7 repelling beads joined by 7 springs

Classical beads a to g move in a plane. Each of the springs ab, bc, cd, ce, de, ef, eg has the energy r²/2, and each of the 21 pairs of beads adds −ln r, r being their distance. Springs can cross. Enclose the lowest energy E₀.

Bounds are rounded outwards (lower ones down, upper ones up), the best c down, and energies in other dimensions up. Unless stated otherwise, gaps come from the printed bounds.

For any w > 0, −ln r ≥ m(w) − wr²/2 with m = (1 + ln w)/2, and equality at w = 1/r². Giving each pair a weight w leaves Σ m(w) plus a quadratic form in the positions, with the matrix Ω = L − L(w), where L is the springs' graph Laplacian and L(w) that of the weights. So Ω ⪰ 0 proves E₀ ≥ Σ m(w).

Equal weights. The degrees are 1, 2, 3, 2, 4, 1, 1, and det(λ − L) = λ(λ − 1)(λ⁵ − 13λ⁴ + 60λ³ − 118λ² + 93λ − 21). Its lowest nonzero root, 0.3679, must cover the eigenvalue 7w of L(w), so w = 0.05255 (rounded down) and E₀ ≥ −20.44.

Paths. There are 7, 8, 4, 2 pairs at graph distances D = 1, 2, 3, 4. Try w = c/D². By Cauchy–Schwarz a pair's r² is at most D times the sum of r² along a shortest path, so it loads each spring there by c/D, shared equally among such paths. The loads, divided by c, are
bc: 1 + 3/2 + 4/3 + 2/4 = 4.3333
ce: 1 + 3/2 + 3/3 + 2/4 = 4
ef eg: 1 + 3/2 + 1/3 + 1/4 = 3.0833
ab: 1 + 1/2 + 2/3 + 2/4 = 2.6667
de: 1 + 2/2 = 2
cd: 1 + 1/2 + 1/3 = 1.8333
Loads up to 1 keep Ω ⪰ 0, so c ≈ 0.2308. The unrounded c gives m ≈ −0.2332, −0.9263, −1.3318, −1.6195 and E₀ ≥ −17.61. Testing Ω directly allows c = 0.2996, for −14.87.

Free weights. E is convex in the Gram matrix of the beads, so its minimum in 6 dimensions is easy to find, and its unrounded distances give the best w, here rounded down.
pairs | D | r | w | m | r in 2D
ab | 1 | 1.550 | 0.416 | 0.0615 | 1.55
bc | 1 | 2.215 | 0.203 | −0.2973 | 2.21
cd | 1 | 1.121 | 0.795 | 0.3853 | 1.10
ce | 1 | 2.236 | 0.2 | −0.3047 | 2.26
de | 1 | 1.212 | 0.681 | 0.3079 | 1.19
ef eg | 1 | 1.727 | 0.335 | −0.0468 | 1.72–1.73
ac | 2 | 3.765 | 0.0705 | −0.8261 | 3.76
bd | 2 | 3.314 | 0.091 | −0.6984 | 3.31
be | 2 | 4.449 | 0.0505 | −0.9929 | 4.47
cf cg | 2 | 3.732 | 0.0717 | −0.8176 | 3.73–3.79
df dg | 2 | 2.759 | 0.131 | −0.5163 | 2.70–2.80
fg | 2 | 2.197 | 0.207 | −0.2875 | 2.19
ad | 3 | 4.860 | 0.0423 | −1.0815 | 4.85
ae | 3 | 5.999 | 0.0277 | −1.2932 | 6.02
bf bg | 3 | 5.881 | 0.0289 | −1.2720 | 5.86–5.96
af ag | 4 | 7.408 | 0.0182 | −1.5032 | 7.38–7.49
Ω has the diagonal 0.407, 1.182, 1.588, 0.129, 2.371, 0.208, 0.208, and exact elimination finds only the positive pivots 0.407, 0.344, 0.168, 0.004, 0.009, 0.0006. So E₀ ≥ −13.339. Weights of 14 digits (<0.01 s) give −13.3260, and with the best of 150 descents in 2D,
−13.3260 ≤ E₀ ≤ −13.3237.

Relative to the spring energy, which the virial theorem fixes at 10.5, the gap is 68% with equal weights, 41% with paths, 15% with the best c and 0.022% with free weights. The relaxed optimum spans 3 dimensions (numerically), with Σx² = 47.8, 2.41, 0.162 along its principal axes. The trial has Σx² = 48.2, 2.45. Of the gap, from unrounded values, 5.7% is the quadratic form Ω, and the tangents lose 94.3%, led by the rows of df (29.1%), cd (17.7%) and de (14.7%). The best energies found in 1D (−12.5876) and in 3D (−13.3259) obey the same bound.